A lower bound worked in full for the nitromethyl anion (CH₂NO₂⁻), (4e, 4o)

The model geometry is planar C2v, with these bond lengths in Å: C–N 1.35; each N–O 1.26; each C–H 1.08. Angles: O1–N–C 120°, H1–C–N 118°. H is the Coulomb Hamiltonian of 4 electrons in the 4 natural orbitals of a ¹A₁ CASSCF/cc-pVDZ solution, with 14 inner orbitals (7 a₁, 1 a₂, 1 b₁, 5 b₂) kept full.

Orbitals (C2v labels; main atomic weights):
1 (a₁): σ(C–N); N 2p 40%, C 2p 33%
2 (b₁): π(C–N); C 2p 64%, N 2p 33%
3 (b₁): π*(C–N, N–O); N 2p 44%, C 2p 33%
4 (a₁): σ*(C–N); C 2p 34%, C 2s 21%, N 2p 21%

With E_pq = Σ_σ a†_pσ a_qσ, and leaving out the constant energy of the nuclei and inner orbitals, H = Σ h_pq E_pq + ½ Σ (pq|rs)(E_pq E_rs − δ_qr E_ps). The integrals below, rounded to whole millihartrees (mEh), define this finite model, whose lower bounds say nothing about the continuum. Those not related to them by permutation symmetry are zero.
h₁₁ = −2408, h₂₂ = −1670, h₃₃ = −1369, h₄₄ = −1307, h₁₄ = 69, h₂₃ = 40
(11|11) = 769, (22|22) = 478, (33|33) = 524, (44|44) = 745, (11|22) = 525, (11|33) = 542, (11|44) = 728, (22|33) = 471, (22|44) = 536, (33|44) = 560
(12|12) = 51, (13|13) = 26, (14|14) = 179, (23|23) = 141, (24|24) = 35, (34|34) = 46
(11|14) = −66, (11|23) = −45, (12|13) = −16, (12|24) = 8, (12|34) = 43, (13|24) = 23, (13|34) = −17, (14|22) = 6, (14|23) = 124, (14|33) = −58, (14|44) = −41, (22|23) = 19, (23|33) = −48, (23|44) = −17, (24|34) = 3

Enclose its lowest singlet energy E by a trial state and a certificate short enough to check.

Energy bounds are rounded outwards (lower ones down, upper ones up), and floors on eigenvalues and the certificate's constant are rounded down. Gaps come from the printed energies.

The determinant Φ with occupations |2200⟩ has E₀ = 2h₁₁ + 2h₂₂ + (11|11) + (22|22) + 4(11|22) − 2(12|12) = −4911. These orthogonal functions have its spin:
E₃₂E₄₁Φ, with squared norm 4 and coupling to Φ −2(13|24) + 4(14|23) = 450
E₃₂²Φ/2, with coupling to Φ (23|23) = 141, lies −2h₂₂ + 2h₃₃ − (22|22) + (33|33) − 4(11|22) + 4(11|33) + 2(12|12) − 2(13|13) = 766 above it
E₄₁²Φ/2, with coupling to Φ (14|14) = 179
E₃₁²E₄₂²Φ/4, with coupling to Φ 0
On Φ and these, H − E₀ has the lower triangle [0; 450, 7040; 141, 410, 766; 179, 410, 0, 2254; 0, 450, 179, 141, 2976]. The coefficients 1, −0.05, −0.15, −0.07, 0.02 give E ≤ −4911 − 58.6388/1.0378 ≤ −4967.50. Full CI, which is numerically exact, gives E ≤ −4971.010, so the correlation energy E₀ − E is 60.010 mEh.

On 4 electrons, H is a sum over pairs of K = (h + h′)/3 + v, where h and h′ act on the pair's two electrons and v is their repulsion. A singlet has on average 3 singlet and 3 triplet pairs. Each costs at least K's lowest eigenvalue for its spin (the D condition). The normalized pair 11 has 2×(−2408)/3 + 769 = −836.3, and 12 has (−2408 − 1670)/3 + 525 ± 51. Here are K's blocks, as rounded lower triangles, each with a floor on its eigenvalues that was proved by exact elimination.
Singlet 11, 14, 22, 23, 33, 44: [−836.3; −60.8, −331.3; 51.0, 11.3, −635.3; −22.6, 66.0, 45.7, −401.0; 26.0, −24.0, 141.0, −49.0, −388.7; 179.0, −25.5, 35.0, 4.2, 46.0, −126.3] ≥ −892.9
Singlet 12, 13, 24, 34: [−783.3; −47.7, −691.0; 37.0, 167.0, −421.3; 147.0, −52.0, −0.7, −286.0] ≥ −851.0
Triplet 12, 13, 24, 34: [−885.3; −15.7, −743.0; −21.0, −81.0, −491.3; −101.0, 18.0, −6.7, −378.0] ≥ −907.7
Triplet 14, 23: [−689.3; 20.0, −683.0] ≥ −706.5
So E ≥ −3×892.9 − 3×907.7 = −5401.8, a gap of 718% of the correlation energy.

Holes give the Q condition. The full shell has the Fock elements F₁₁ = −2408 + 769 + 2×525 − 51 + 2×542 − 26 + 2×728 − 179 = 1695, F₂₂ = −1670 + 478 + 2×525 − 51 + 2×471 − 141 + 2×536 − 35 = 1645, F₃₃ = −1369 + 524 + 2×542 − 26 + 2×471 − 141 + 2×560 − 46 = 2088, F₄₄ = −1307 + 745 + 2×728 − 179 + 2×536 − 35 + 2×560 − 46 = 2826, F₁₄ = −133 and F₂₃ = −100, and the energy tr(h + F) = 1500. Its 4 holes have −F for h and the same repulsion, and form 3 singlet and 3 triplet pairs.
Singlet 11, 14, 22, 23, 33, 44: [−361.0; −30.6, −600.0; 51.0, 11.3, −618.7; −22.6, 66.0, 74.0, −632.3; 26.0, −24.0, 141.0, −20.7, −868.0; 179.0, 4.7, 35.0, 4.2, 46.0, −1139.0] ≥ −1183.7
Singlet 12, 13, 24, 34: [−537.3; −27.7, −693.0; 58.3, 167.0, −919.3; 147.0, −30.7, 19.3, −1032.0] ≥ −1076.1
Triplet 12, 13, 24, 34: [−639.3; 4.3, −745.0; −42.3, −81.0, −989.3; −101.0, −3.3, 13.3, −1124.0] ≥ −1144.4
Triplet 14, 23: [−958.0; 20.0, −914.3] ≥ −965.8
So E ≥ 1500 − 3×1183.7 − 3×1144.4 = −5484.3, a gap of 855%.

Subtracting squares first does better. Let γ_pq = ⟨E_pq⟩ and Γ_pq,rs = Σ_στ ⟨a†_pσ a†_qτ a_sτ a_rσ⟩ = Γ_qp,sr = Γ_rs,pq in a real state, so that ⟨H⟩ = Σ h_pq γ_pq + ½ Σ (pr|qs) Γ_pq,rs. ‖B‖² is ⟨B†B⟩ summed over any spin components, P†_pq = a†_p↑a†_q↓ + a†_q↑a†_p↓ (one term if p = q), and T†_pq creates a normalized triplet pair.
s₁ = ‖T†₁₄‖² = 3 − 1.5γ₁₁ − 1.5γ₄₄ + 0.5Γ₁₄,₁₄ − 0.5Γ₁₄,₄₁
s₂ = ‖P†₁₁ + 0.34P†₂₂ + 0.11P†₄₄ + 0.1P†₃₃‖² = 1.1377 − γ₁₁ − 0.1156γ₂₂ − 0.01γ₃₃ − 0.0121γ₄₄ + 0.5Γ₁₁,₁₁ + 0.0578Γ₂₂,₂₂ + 0.005Γ₃₃,₃₃ + 0.00605Γ₄₄,₄₄ + 0.34Γ₁₁,₂₂ + 0.1Γ₁₁,₃₃ + 0.11Γ₁₁,₄₄ + 0.034Γ₂₂,₃₃ + 0.0374Γ₂₂,₄₄ + 0.011Γ₃₃,₄₄
s₃ = ‖E₂₃ + 0.7E₁₄ + 0.24E₃₂ + 0.17E₄₁‖² = 0.0289γ₁₁ + 0.0576γ₂₂ + γ₃₃ + 0.49γ₄₄ + 0.5189Γ₁₄,₄₁ + 1.0576Γ₂₃,₃₂ + 0.238Γ₁₁,₄₄ + 0.676Γ₁₂,₄₃ + 1.4816Γ₁₃,₄₂ + 0.48Γ₂₂,₃₃
s₄ = ‖P†₁₂ − 0.65P†₁₃ + 0.1P†₃₄‖² = 2.865 − 1.4225γ₁₁ − γ₂₂ − 0.4325γ₃₃ − 0.01γ₄₄ + 0.13γ₁₄ + 1.3γ₂₃ + Γ₁₂,₁₂ + Γ₁₂,₂₁ + 0.4225Γ₁₃,₁₃ + 0.4225Γ₁₃,₃₁ + 0.01Γ₃₄,₃₄ + 0.01Γ₃₄,₄₃ − 1.3Γ₁₂,₁₃ − 1.3Γ₁₂,₃₁ + 0.2Γ₁₂,₃₄ + 0.2Γ₁₂,₄₃ − 0.13Γ₁₃,₃₄ − 0.13Γ₁₃,₄₃
s₅ = ‖P†₂₂ + 0.44P†₂₃ + 0.16P†₃₃ + 0.11P†₁₄‖² = 1.437 − 0.0121γ₁₁ − 1.1936γ₂₂ − 0.2192γ₃₃ − 0.0121γ₄₄ − 1.0208γ₂₃ + 0.0121Γ₁₄,₁₄ + 0.0121Γ₁₄,₄₁ + 0.5Γ₂₂,₂₂ + 0.1936Γ₂₃,₂₃ + 0.1936Γ₂₃,₃₂ + 0.0128Γ₃₃,₃₃ + 0.22Γ₁₄,₂₂ + 0.0968Γ₁₄,₂₃ + 0.0968Γ₁₄,₃₂ + 0.0352Γ₁₄,₃₃ + 0.88Γ₂₂,₂₃ + 0.16Γ₂₂,₃₃ + 0.1408Γ₂₃,₃₃
s₆ = ‖E₁₄ + 0.11E₃₂ + 0.09E₄₁ − 0.08E₃₃‖² = 0.0081γ₁₁ + 0.0121γ₂₂ + 0.0064γ₃₃ + γ₄₄ − 0.0176γ₂₃ + 1.0081Γ₁₄,₄₁ + 0.0121Γ₂₃,₃₂ + 0.0064Γ₃₃,₃₃ + 0.18Γ₁₁,₄₄ + 0.22Γ₁₂,₄₃ + 0.0198Γ₁₃,₄₂ − 0.1744Γ₁₃,₄₃ − 0.0176Γ₂₃,₃₃
s₇ = ‖P†₁₁ − 0.35P†₁₄ + 0.09P†₄₄ − 0.09P†₂₃‖² = 1.2693 − 1.1225γ₁₁ − 0.0081γ₂₂ − 0.0081γ₃₃ − 0.1306γ₄₄ + 0.763γ₁₄ + 0.5Γ₁₁,₁₁ + 0.1225Γ₁₄,₁₄ + 0.1225Γ₁₄,₄₁ + 0.0081Γ₂₃,₂₃ + 0.0081Γ₂₃,₃₂ + 0.00405Γ₄₄,₄₄ − 0.7Γ₁₁,₁₄ − 0.18Γ₁₁,₂₃ + 0.09Γ₁₁,₄₄ + 0.063Γ₁₄,₂₃ + 0.063Γ₁₄,₃₂ − 0.063Γ₁₄,₄₄ − 0.0162Γ₂₃,₄₄
s₈ = ‖P†₁₃ + 0.64P†₁₂ + 0.07P†₃₄‖² = 2.829 − 1.4096γ₁₁ − 0.4096γ₂₂ − 1.0049γ₃₃ − 0.0049γ₄₄ − 0.14γ₁₄ − 1.28γ₂₃ + 0.4096Γ₁₂,₁₂ + 0.4096Γ₁₂,₂₁ + Γ₁₃,₁₃ + Γ₁₃,₃₁ + 0.0049Γ₃₄,₃₄ + 0.0049Γ₃₄,₄₃ + 1.28Γ₁₂,₁₃ + 1.28Γ₁₂,₃₁ + 0.0896Γ₁₂,₃₄ + 0.0896Γ₁₂,₄₃ + 0.14Γ₁₃,₃₄ + 0.14Γ₁₃,₄₃
s₉ = ‖P†₂₂ − 0.35P†₁₁ + 0.15P†₃₃ + 0.02P†₄₄‖² = 1.1454 − 0.1225γ₁₁ − γ₂₂ − 0.0225γ₃₃ − 0.0004γ₄₄ + 0.06125Γ₁₁,₁₁ + 0.5Γ₂₂,₂₂ + 0.01125Γ₃₃,₃₃ + 0.0002Γ₄₄,₄₄ − 0.35Γ₁₁,₂₂ − 0.0525Γ₁₁,₃₃ − 0.007Γ₁₁,₄₄ + 0.15Γ₂₂,₃₃ + 0.02Γ₂₂,₄₄ + 0.003Γ₃₃,₄₄
s₁₀ = ‖P†₂₃ + 0.87P†₁₄ + 0.39P†₁₁ + 0.05P†₄₄‖² = 3.6684 − 0.909γ₁₁ − γ₂₂ − γ₃₃ − 0.7594γ₄₄ − 0.7656γ₁₄ + 0.07605Γ₁₁,₁₁ + 0.7569Γ₁₄,₁₄ + 0.7569Γ₁₄,₄₁ + Γ₂₃,₂₃ + Γ₂₃,₃₂ + 0.00125Γ₄₄,₄₄ + 0.6786Γ₁₁,₁₄ + 0.78Γ₁₁,₂₃ + 0.0195Γ₁₁,₄₄ + 1.74Γ₁₄,₂₃ + 1.74Γ₁₄,₃₂ + 0.087Γ₁₄,₄₄ + 0.1Γ₂₃,₄₄

In ⟨H⟩ − 199.7s₁ − 153s₂ − 178s₃ − 75.6s₄ − 119s₅ − 336.5s₆ − 178s₇ − 54.7s₈ − 14s₉ − 2s₁₀, these coefficients change:
constant: −3×199.7 − 1.1377×153 − 2.865×75.6 − 1.437×119 − 1.2693×178 − 2.829×54.7 − 1.1454×14 − 3.6684×2 ≥ −1564.82
γ₁₁: −2408 + 1.5×199.7 + 153 − 0.0289×178 + 1.4225×75.6 + 0.0121×119 − 0.0081×336.5 + 1.1225×178 + 1.4096×54.7 + 0.1225×14 + 0.909×2 ≈ −1573.9
γ₂₂: −1670 + 0.1156×153 − 0.0576×178 + 75.6 + 1.1936×119 − 0.0121×336.5 + 0.0081×178 + 0.4096×54.7 + 14 + 2 ≈ −1409.15
γ₃₃: −1369 + 0.01×153 − 178 + 0.4325×75.6 + 0.2192×119 − 0.0064×336.5 + 0.0081×178 + 1.0049×54.7 + 0.0225×14 + 2 ≈ −1430.12
γ₄₄: −1307 + 1.5×199.7 + 0.0121×153 − 0.49×178 + 0.01×75.6 + 0.0121×119 − 336.5 + 0.1306×178 + 0.0049×54.7 + 0.0004×14 + 0.7594×2 ≈ −1402.08
γ₁₄: 138 − 0.13×75.6 − 0.763×178 + 0.14×54.7 + 0.7656×2 ≈ 1.55
γ₂₃: 80 − 1.3×75.6 + 1.0208×119 + 0.0176×336.5 + 1.28×54.7 ≈ 179.13
Γ₁₁,₁₁: 384.5 − 0.5×153 − 0.5×178 − 0.06125×14 − 0.07605×2 ≈ 217.99
Γ₁₂,₁₂: 525 − 75.6 − 0.4096×54.7 ≈ 426.99
Γ₁₂,₂₁: 51 − 75.6 − 0.4096×54.7 ≈ −47.01
Γ₁₃,₁₃: 542 − 0.4225×75.6 − 54.7 ≈ 455.36
Γ₁₃,₃₁: 26 − 0.4225×75.6 − 54.7 ≈ −60.64
Γ₁₄,₁₄: 728 − 0.5×199.7 − 0.0121×119 − 0.1225×178 − 0.7569×2 ≈ 603.39
Γ₁₄,₄₁: 179 + 0.5×199.7 − 0.5189×178 − 0.0121×119 − 1.0081×336.5 − 0.1225×178 − 0.7569×2 ≈ −177.5
Γ₂₂,₂₂: 239 − 0.0578×153 − 0.5×119 − 0.5×14 ≈ 163.66
Γ₂₃,₂₃: 471 − 0.1936×119 − 0.0081×178 − 2 ≈ 444.52
Γ₂₃,₃₂: 141 − 1.0576×178 − 0.1936×119 − 0.0121×336.5 − 0.0081×178 − 2 ≈ −77.8
Γ₃₃,₃₃: 262 − 0.005×153 − 0.0128×119 − 0.0064×336.5 − 0.01125×14 ≈ 257.4
Γ₃₄,₃₄: 560 − 0.01×75.6 − 0.0049×54.7 ≈ 558.98
Γ₃₄,₄₃: 46 − 0.01×75.6 − 0.0049×54.7 ≈ 44.98
Γ₄₄,₄₄: 372.5 − 0.00605×153 − 0.00405×178 − 0.0002×14 − 0.00125×2 ≈ 370.85
Γ₁₁,₁₄: −132 + 0.7×178 − 0.6786×2 ≈ −8.76
Γ₁₁,₂₂: 51 − 0.34×153 + 0.35×14 = 3.88
Γ₁₁,₂₃: −32 + 0.18×178 − 0.78×2 = −1.52
Γ₁₁,₃₃: 26 − 0.1×153 + 0.0525×14 ≈ 11.44
Γ₁₁,₄₄: 179 − 0.11×153 − 0.238×178 − 0.18×336.5 − 0.09×178 + 0.007×14 − 0.0195×2 ≈ 43.28
Γ₁₂,₁₃: −90 + 1.3×75.6 − 1.28×54.7 ≈ −61.74
Γ₁₂,₃₁: −32 + 1.3×75.6 − 1.28×54.7 ≈ −3.74
Γ₁₂,₃₄: 46 − 0.2×75.6 − 0.0896×54.7 ≈ 25.98
Γ₁₂,₄₃: 248 − 0.676×178 − 0.2×75.6 − 0.22×336.5 − 0.0896×54.7 ≈ 33.62
Γ₁₃,₃₄: −34 + 0.13×75.6 − 0.14×54.7 = −31.83
Γ₁₃,₄₂: 248 − 1.4816×178 − 0.0198×336.5 ≈ −22.39
Γ₁₃,₄₃: −116 + 0.13×75.6 + 0.1744×336.5 − 0.14×54.7 ≈ −55.14
Γ₁₄,₂₂: 16 − 0.22×119 = −10.18
Γ₁₄,₂₃: 86 − 0.0968×119 − 0.063×178 − 1.74×2 ≈ 59.79
Γ₁₄,₃₂: 46 − 0.0968×119 − 0.063×178 − 1.74×2 ≈ 19.79
Γ₁₄,₃₃: −34 − 0.0352×119 ≈ −38.19
Γ₁₄,₄₄: −82 + 0.063×178 − 0.087×2 = −70.96
Γ₂₂,₂₃: 38 − 0.88×119 = −66.72
Γ₂₂,₃₃: 141 − 0.034×153 − 0.48×178 − 0.16×119 − 0.15×14 ≈ 29.22
Γ₂₂,₄₄: 35 − 0.0374×153 − 0.02×14 ≈ 29
Γ₂₃,₃₃: −96 − 0.1408×119 + 0.0176×336.5 ≈ −106.83
Γ₂₃,₄₄: 6 + 0.0162×178 − 0.1×2 ≈ 8.68
Γ₃₃,₄₄: 46 − 0.011×153 − 0.003×14 ≈ 44.28
Sharing each, unrounded, among its equal moments gives new integrals, and a new K.
Singlet 11, 14, 22, 23, 33, 44: [−613.28; −5.83, −566.10; 3.88, −7.20, −612.12; −1.07, 39.79, −4.96, −579.71; 11.44, −27.00, 29.22, −33.32, −438.61; 43.28, −49.81, 29.00, 6.14, 44.28, −193.03] ≥ −618.14
Singlet 12, 13, 24, 34: [−614.36; −2.88, −606.62; 14.26, 31.81, −366.08; 29.80, −43.23, 15.86, −340.11] ≥ −618.20
Triplet 12, 13, 24, 34: [−520.35; 0.86, −485.34; 1.74, 54.19, −436.08; −3.82, 11.40, 9.86, −430.07] ≥ −520.58
Triplet 14, 23: [−211.10; 20.00, −424.10] ≥ −425.97
So E ≥ −1564.82 − 3×618.20 − 3×520.58 = −4981.16, a gap of 17%, and with the short trial state −4981.16 ≤ E ≤ −4967.50.

What each square buys, with the weights optimized afresh each time:
square | E ≥ with those up to it | E ≥ with all but it
s₁ | −5276 | −5146.9
s₂ | −5189 | −5070.8
s₃ | −5145.7 | −5063.6
s₄ | −5090.9 | −5097.8
s₅ | −5041.2 | −5033.1
s₆ | −5026.9 | −5009.2
s₇ | −5016.6 | −5014.6
s₈ | −4981.9 | −5016.6
s₉ | −4980.8 | −4981.9
s₁₀ | −4980.7 | −4980.8

A semidefinite program over all squares of aa, a†a† and a†a (DQG) certifies −4972.615 (a gap of 2.7%, in 0.02 s). Adding T1 and T2′, the sums of two squares of cubic operators whose three-electron terms cancel, gives −4971.072 (a gap of 0.10%, in 0.05 s).